Seven quantum particles joined as a network of 8 bonds: bounds from springs

Seven distinguishable particles of mass 1 move in the two-dimensional continuum at zero total momentum. They are bonded along 12, 14, 23, 24, 25, 35, 36, 37, and H = Σpᵢ²/2mᵢ + Σ_bonds v(r), with ħ = 1. Bound the ground-state energy E for v = ln r and v = r⁴.

Bounds are rounded outwards (lower ones down, upper ones up), and the constants in their formulas in the safe direction. Percentages come from the printed numbers.

If the kinetic energy is at least Σap², with each p conjugate to its bond, then E is at least the sum of the lowest levels e(a) of ap² + v. The naive split divides each particle's 1/2m equally among its bonds. Any springs kr²/2 on the bonds give a split that wastes nothing: if their ground state has ⟨r²⟩ = D on a bond, then a = kD²/2 and p = Σₗ⟨rₗ·r⟩pₗ/⟨r²⟩ (optimized Hall–Post). In the tables D, a and e are rounded down in turn, and sums count each bond of a row. For k = 1 the normal modes' z = ω² solve (z − 1)(z − 3)(z² − 6z + 3)(z² − 6z + 7) = 0, and are 0.551, 1, 1.59, 3, 4.41, 5.45, so Σω = ΣD ≈ 9.17.
bonds | naive a | D | a
12, 24 | 1/4 + 1/8 = 3/8 | 1.09325 | 0.59759
14 | 1/4 + 1/4 = 1/2 | 1.15470 | 0.66666
23 | 1/8 + 1/8 = 1/4 | 1.02545 | 0.52577
25 | 1/8 + 1/4 = 3/8 | 1.09643 | 0.60107
35 | 1/8 + 1/4 = 3/8 | 1.09643 | 0.60107
36, 37 | 1/8 + 1/2 = 5/8 | 1.30458 | 0.85096

For v = ln r, scaling gives e(a) ≥ 0.526508 + (ln a)/2. The best springs obey k ∝ 1/D, solved by iteration (0.06 s) and rounded.
bond | naive e | e at k = 1 | tuned k | D | a | e
12 (×2) | 0.0360 | 0.26908 | 0.92 | 1.14651 | 0.60466 | 0.27496
14 | 0.1799 | 0.32377 | 0.85 | 1.23560 | 0.64885 | 0.31023
23 | −0.1667 | 0.20506 | 1 | 1.05303 | 0.55443 | 0.23160
25 | 0.0360 | 0.27198 | 0.93 | 1.13292 | 0.59683 | 0.26844
35 | 0.0360 | 0.27198 | 0.92 | 1.14481 | 0.60287 | 0.27348
36 (×2) | 0.2915 | 0.44581 | 0.67 | 1.57822 | 0.83441 | 0.43599
Summing over bonds gives E ≥ 0.7402 (naive), 2.50257 (k = 1) and 2.50565 (tuned k). Parabolas α + 0.9 kr²/2 that touch v lie above it, so envelope theory gives Σα + Σω ≤ −2.9354 + 8.4346 × √0.9, and E ≤ 5.0664. A Gaussian with variances sD has ⟨H⟩ ≤ 2.1087/s + 4 ln s + 1.3184, so E ≤ 2.7576 at s = 0.527. Write it as exp(−ρ²/4s). Any function of this hyperradius ρ sees at most −0.70290∇² + 8 ln ρ − 8.2786 in 12 dimensions, the operator that reproduces those terms, so E ≤ 2.7032.
Thus 2.50565 ≤ E ≤ 2.7032. Relative to ⟨T⟩ = 4, the three splits fall short by 49%, 5.0% and 4.9%, and the envelope misses by 59%. Tuning the springs closes 2% of the gap left at k = 1.

For v = r⁴, scaling gives e(a) ≥ 2.34482 a^(2/3). The best springs obey k ∝ D, solved by iteration (0.06 s) and rounded.
bond | naive e | e at k = 1 | tuned k | D | a | e
12 (×2) | 1.219 | 1.66358 | 0.88 | 1.16134 | 0.59343 | 1.65585
14 | 1.477 | 1.78942 | 0.92 | 1.21267 | 0.67646 | 1.80691
23 | 0.930 | 1.52747 | 0.84 | 1.10109 | 0.50920 | 1.49520
25 | 1.219 | 1.67003 | 0.89 | 1.16706 | 0.60610 | 1.67934
35 | 1.219 | 1.67003 | 0.89 | 1.16292 | 0.60181 | 1.67140
36 (×2) | 1.714 | 2.10563 | 1 | 1.30938 | 0.85723 | 2.11596
Summing over bonds gives E ≥ 10.711 (naive), 14.19537 (k = 1) and 14.19647 (tuned k). Parabolas α + 3.02 kr²/2 that touch v lie below it, so envelope theory gives Σα + Σω ≥ −3.811 + 8.777 × √3.02, and E ≥ 11.441. A Gaussian with variances sD has ⟨H⟩ ≤ 2.1943/s + 92.192 s², so E ≤ 14.417 at s = 0.228. Functions of its hyperradius see at most −0.73144∇² + 0.54877 ρ⁴ in 12 dimensions, so E ≤ 14.350.
Thus 14.19647 ≤ E ≤ 14.350. Relative to the best upper bound, the three splits fall short by 25%, 1.1% and 1.1%, and the envelope misses by 20%. Tuning the springs closes under 1% of the gap left at k = 1.